TE gap above band 4 of a centred rectangular photonic crystal of square holes, with plane group cm

Light in the plane of an infinite crystal obeys −∇·(∇H/ε) = (2πν)² H, for the field perpendicular to the plane, where ν is 1 over the vacuum wavelength. The cell is spanned by perpendicular vectors of lengths 1 and 1.25, with the extra translation (1/2, 1/2). With centres in fractional coordinates, ε = 1 in a square of side 0.26 (parallel to the axes) centred at (0, 0.4); ε = 1 in a square of side 0.38 (parallel to the axes) centred at (0, 0.8); and ε = 12 elsewhere. Bound max ν₄(k) and min ν₅(k) over the Brillouin zone.

Bounds, including that on |k|, are rounded outwards (lower ones down, upper ones up). So are the percentages that bound gap/midgap, which come from the printed bounds on ν.

Wave vectors are listed in the reciprocal basis, so exp(2πi G·r) is periodic for integers G = (h, j) with h + j even, and |G|² = h² + 0.64j². The squares fill f = 2×0.26²/1.25 ≈ 0.1082 and 2×0.38²/1.25 ≈ 0.2310 of the cell. So 1/ε has mean 0.3943 and Fourier coefficients (11/12) × Σ f F S, where F is the product of sin x/x at x = π × side × each Cartesian component of G, and S is the mean of exp(−2πi G·r) over the centres. These are the first few, with each entry calculated from unrounded values:

G | G² | F | S | coefficient
(1, 1) | 1.64 | 0.830, 0.666 | −0.809 − 0.588i, 0.309 + 0.951i | −0.0230 + 0.0857i
(0, 2) | 2.56 | 0.739, 0.494 | 0.309 + 0.951i, −0.809 + 0.588i | −0.0620 + 0.1311i
(2, 0) | 4 | 0.611, 0.287 | 1, 1 | 0.1213
(2, 2) | 6.56 | 0.451, 0.142 | 0.309 + 0.951i, −0.809 + 0.588i | −0.0104 + 0.0602i
(1, 3) | 6.76 | 0.421, 0.074 | 0.309 − 0.951i, −0.809 − 0.588i | 0.0002 − 0.0489i
(3, 1) | 9.64 | 0.242, −0.102 | −0.809 − 0.588i, 0.309 + 0.951i | −0.0261 − 0.0346i
(0, 4) | 10.24 | 0.193, −0.164 | −0.809 + 0.588i, 0.309 − 0.951i | −0.0262 + 0.0443i

Write [g] for a function's matrix in the kept plane waves. Ritz's method, with [1/ε], gives upper bounds. By Cauchy–Schwarz, multiplication by a positive g is at least the operator that is [1/g]⁻¹ on those waves and 0 on the rest. Apply that to g = 1/ε − 1/c, with a constant c > 12. The omitted waves then decouple and see ε = c. So replacing [1/ε] by 1/c + [1/g]⁻¹ gives lower bounds, so long as each omitted wave has |k + G|² ≥ cν².

Symmetry and time reversal leave 1/4 of the zone, a quadrilateral with corners Γ = (0, 0), (0, 1), (41/50, 0) and (9/50, 1). There |k| ≤ 0.820, so c = (least omitted |G| − 0.820)²/0.72², rounded down, serves up to ν = 0.72. The usual inverse rule, [ε]⁻¹, is the limit c → ∞, which has no such guarantee. Where a coarse search puts the edges:

waves | next G² | c | ν₄ at about (0.410, 0) | ν₅ at about (0.295, 0.500) | ν₅ by the inverse rule | time
21 | 10.24 | 10.9 | ≤ 0.652, no lower bound | ≤ 0.760, no lower bound | 0.581 | 4 ms
59 | 30.76 | 43 | [0.527, 0.579] | [0.585, 0.676] | 0.595 | 14 ms
199 | 102.44 | 166 | [0.536, 0.560] | [0.601, 0.642] | 0.603 | 0.2 s
593 | 305.96 | 536 | [0.539, 0.552] | [0.607, 0.630] | 0.607 | 2.7 s

With 593 waves, the symmetry points and corners have:

k | vacuum ν² | ν₄ | ν₅
Γ | 0, 41/25 (×4) | [0.484, 0.502] | [0.621, 0.651]
(1/2, 1/2) | 0.41 (×2), 1.69 (×2), 2.41 (×2) | [0.519, 0.535] | [0.613, 0.636]
(0, 1) | 16/25 (×2), 1 (×2), 89/25 (×4) | [0.465, 0.484] | [0.677, 0.693]
(41/50, 0) | 0.67 (×3), 1.39, 3.23 (×2) | [0.487, 0.505] | [0.652, 0.670]

The quadratic form is convex in k. So on a triangle, the top Ritz value in the centre's four lowest states is greatest at a corner, and bounds ν₄ from above. Five triangles give ν₄ ≤ 0.614:

corners | its ν there
Γ, (0, 1), (9/100, 1/2) | 0.608, 0.494, 0.498
Γ, (1/2, 1/2), (9/100, 1/2) | 0.551, 0.568, 0.514
Γ, (41/50, 0), (1/2, 1/2) | 0.586, 0.614, 0.553
(9/100, 1/2), (0, 1), (9/50, 1) | 0.509, 0.485, 0.507
(9/100, 1/2), (1/2, 1/2), (9/50, 1) | 0.502, 0.580, 0.524

For ν₅, take the lower-bound form, replace it by its tangent in k at the centre, and add a large penalty, of rank four, on its own four lowest states there. The least eigenvalue is then at most ν₅², and concave in k, so it's least at a corner. Five triangles give ν₅ ≥ 0.533:

corners | its ν there
Γ, (0, 1), (9/100, 1/2) | 0.548, 0.643, 0.616
Γ, (41/100, 0), (1/2, 1/2) | 0.571, 0.614, 0.578
Γ, (1/2, 1/2), (9/50, 1) | 0.533, 0.584, 0.612
(9/100, 1/2), (0, 1), (9/50, 1) | 0.595, 0.673, 0.648
(41/100, 0), (41/50, 0), (1/2, 1/2) | 0.600, 0.621, 0.586

Now bisect the worst cell repeatedly, each half keeping its parent's bound if that is better.

triangles | max ν₄ ≤ | min ν₅ ≥ | gap/midgap ≥ | time
2 + 2 | 0.673 | 0.463 | not proved | 2.6 s
5 + 5 | 0.614 | 0.533 | not proved | 8.6 s
20 + 20 | 0.559 | 0.602 | 7.4% | 30 s
80 + 80 | 0.556 | 0.606 | 8.6% | 130 s

So 0.556 < ν < 0.606 has no TE mode. Conversely ν₄ ≥ 0.542 at about (0.513, 0) and ν₅ ≤ 0.630 at (11/40, 17/32), which encloses both edges and limits the ratio to 15.1%. Before rounding, the cutoff's uncertainty in those two levels makes up 96% of the enclosures' combined width. Those two Ritz states hold 92% and 79% of their electric energy where ε = 12.

With 295 waves and other sizes:

side | max ν₄ | min ν₅
0.23, 0.35 | [0.519, 0.535] | [0.562, 0.601]
0.25, 0.37 | [0.533, 0.551] | [0.589, 0.627]
0.27, 0.39 | [0.543, 0.570] | [0.617, 0.659]
0.29, 0.41 | [0.563, 0.592] | [0.648, 0.693]

Raising ε anywhere lowers every frequency, so 0.57 < ν < 0.589 stays free of TE modes even if each side errs independently by up to 0.01.